Two-mode Rabi model with a Kerr term: lowest level of a sector

A doublet (σz = ±1, σ₊ = σ₋† = |↑⟩⟨↓|) couples to untruncated oscillators a and b. In units of a's quantum,
H = a†a + 1.25b†b + 0.1σz + 0.5a†²a² + 0.3(ab + a†b†)(σ₊ + σ₋).
Enclose the lowest energy E among the states that H connects to |0,0,↑⟩ (no quanta in a, none in b).

Bounds are rounded outwards (lower ones down, upper ones up). Gaps, misses and percentage errors come from the printed numbers.

abσ₋ annihilates |0,0,↑⟩, and a†b†σ₋ and a†b†σ₊ alternately generate |0,0,↑⟩, |1,1,↓⟩, |2,2,↑⟩, |3,3,↓⟩, |4,4,↑⟩, …. In this chain d(n) = ⟨n|H|n⟩ and β(n) = ⟨n−1|H|n⟩², counting sites from 0.
|2j,2j,↑⟩: d(2j) = 2j + 1.25(2j) + 0.1 + 0.5(2j)(2j−1) = 2j² + 3.5j + 0.1, β(2j) = 0.09(2j)².
|2j+1,2j+1,↓⟩: d(2j+1) = (2j+1) + 1.25(2j+1) − 0.1 + 0.5(2j+1)(2j) = 2j² + 5.5j + 2.15, β(2j+1) = 0.09(2j+1)².
Thus d = 0.1, 2.15, 5.6, 9.65, 15.1, 21.15, 28.6, 36.65, … and β = 0, 0.09, 0.36, 0.81, 1.44, 2.25, 3.24, 4.41, ….

For any weight q > 0, a link can lower the energy by at most qψ(n)² + (β/q)ψ(n−1)², by a completed square. So H ≥ diag R, with R(n) = d(n) − q(n) − β(n+1)/q(n+1) and q(0) = 0. The weights q(2j) = 2(2j) and q(2j+1) = 2(2j+1) give
R(2j) = 2j² + 3.5j + 0.1 − 2(2j) − 0.045(2j+1) = 2j² − 0.59j + 0.055,
R(2j+1) = 2j² + 5.5j + 2.15 − 2(2j+1) − 0.045(2j+2) = 2j² + 1.41j + 0.06.
So R = 0.055, 0.06, 1.465, 3.47, 6.875, … and E ≥ R(0) = 0.055.

Now keep sites 0 to 3 exact. For the tail, q(2j) = 2.5(2j) and q(2j+1) = 2.5(2j+1) give
R(2j) = 2j² + 3.5j + 0.1 − 2.5(2j) − 0.036(2j+1) = 2j² − 1.572j + 0.064,
R(2j+1) = 2j² + 5.5j + 2.15 − 2.5(2j+1) − 0.036(2j+2) = 2j² + 0.428j − 0.422.
Beyond site 3, R(n) ≥ R(4) = 4.92 ≥ x = 0.0555, so there the pivots of H − x, eliminated inwards by p(n) = d(n) − x − β(n+1)/p(n+1), are at least q(n). From q(4) = 10, rounding down:
p(3): 9.5945 − 1.44/10 → 9.4505
p(2): 5.5445 − 0.81/9.4505 → 5.4587
p(1): 2.0945 − 0.36/5.4587 → 2.0285
p(0): 0.0445 − 0.09/2.0285 → 0.0001
All are positive, so E ≥ 0.0555. The state ψ = (100, −15, 2) has Σψ² = 10229 and Σdψ² = 1000 + 483.75 + 22.4 = 1506.15, and the links subtract 2(1500√0.09 + 30√0.36) ≥ 936, so ⟨H⟩ ≤ (1506.15 − 936)/10229 ≤ 0.0558.

The coupling lowers the level by S = d(0) − E ≈ 0.0444. Each row is a separate certificate, whose pivots keep more digits than the worked ones.
last site kept | lower (pivots) | upper (chain cut there) | gap/S | time
1 | 0.0555 | 0.0570 | 0.034 | 2 ms
2 | 0.055624 | 0.055653 | 6.5e-4 | 4 ms
3 | 0.05563047 | 0.05563081 | 7.7e-6 | 4 ms
4 | 0.0556305844 | 0.0556305872 | 6.3e-8 | 3 ms

The bound 0.055 misses by 1.4% of S, of which 76% is ⟨R⟩ − R(0) and 24% the dropped squares. Uncertified, ⟨a†a⟩ ≈ 0.0219, ⟨b†b⟩ ≈ 0.0219 and ⟨σz⟩ ≈ 0.957.

Second-order perturbation theory about site 0 gives 0.1 − 0.09/2.05 ≈ 0.056098, which is too high by 1.1% of S. Fourth order adds (0.09/2.05²)(0.09/2.05 − 0.36/5.5) ≈ −0.000462, and the sum, 0.055636, is too high by 0.012% of S. Without the even links (rotating-wave approximation) the lowest level is in the pair |0,0,↑⟩, |1,1,↓⟩, at 1.125 − √(1.025² + 0.09) ≈ 0.0570, which is too high by 3.1% of S.

With the couplings scaled by λ, new round weights, and the miss and S taken from each row's upper bound:
λ | bound from the least R | E | its miss/S
0.25 | 0.09625 | [0.09725, 0.09726] | 37%
0.5 | 0.088750 | [0.088995, 0.088996] | 2.2%
1.5 | −0.0350 | [−0.0012, −0.0011] | 34%
2 | −0.1250 | [−0.0834, −0.0833] | 23%
3 | −0.440 | [−0.337, −0.336] | 24%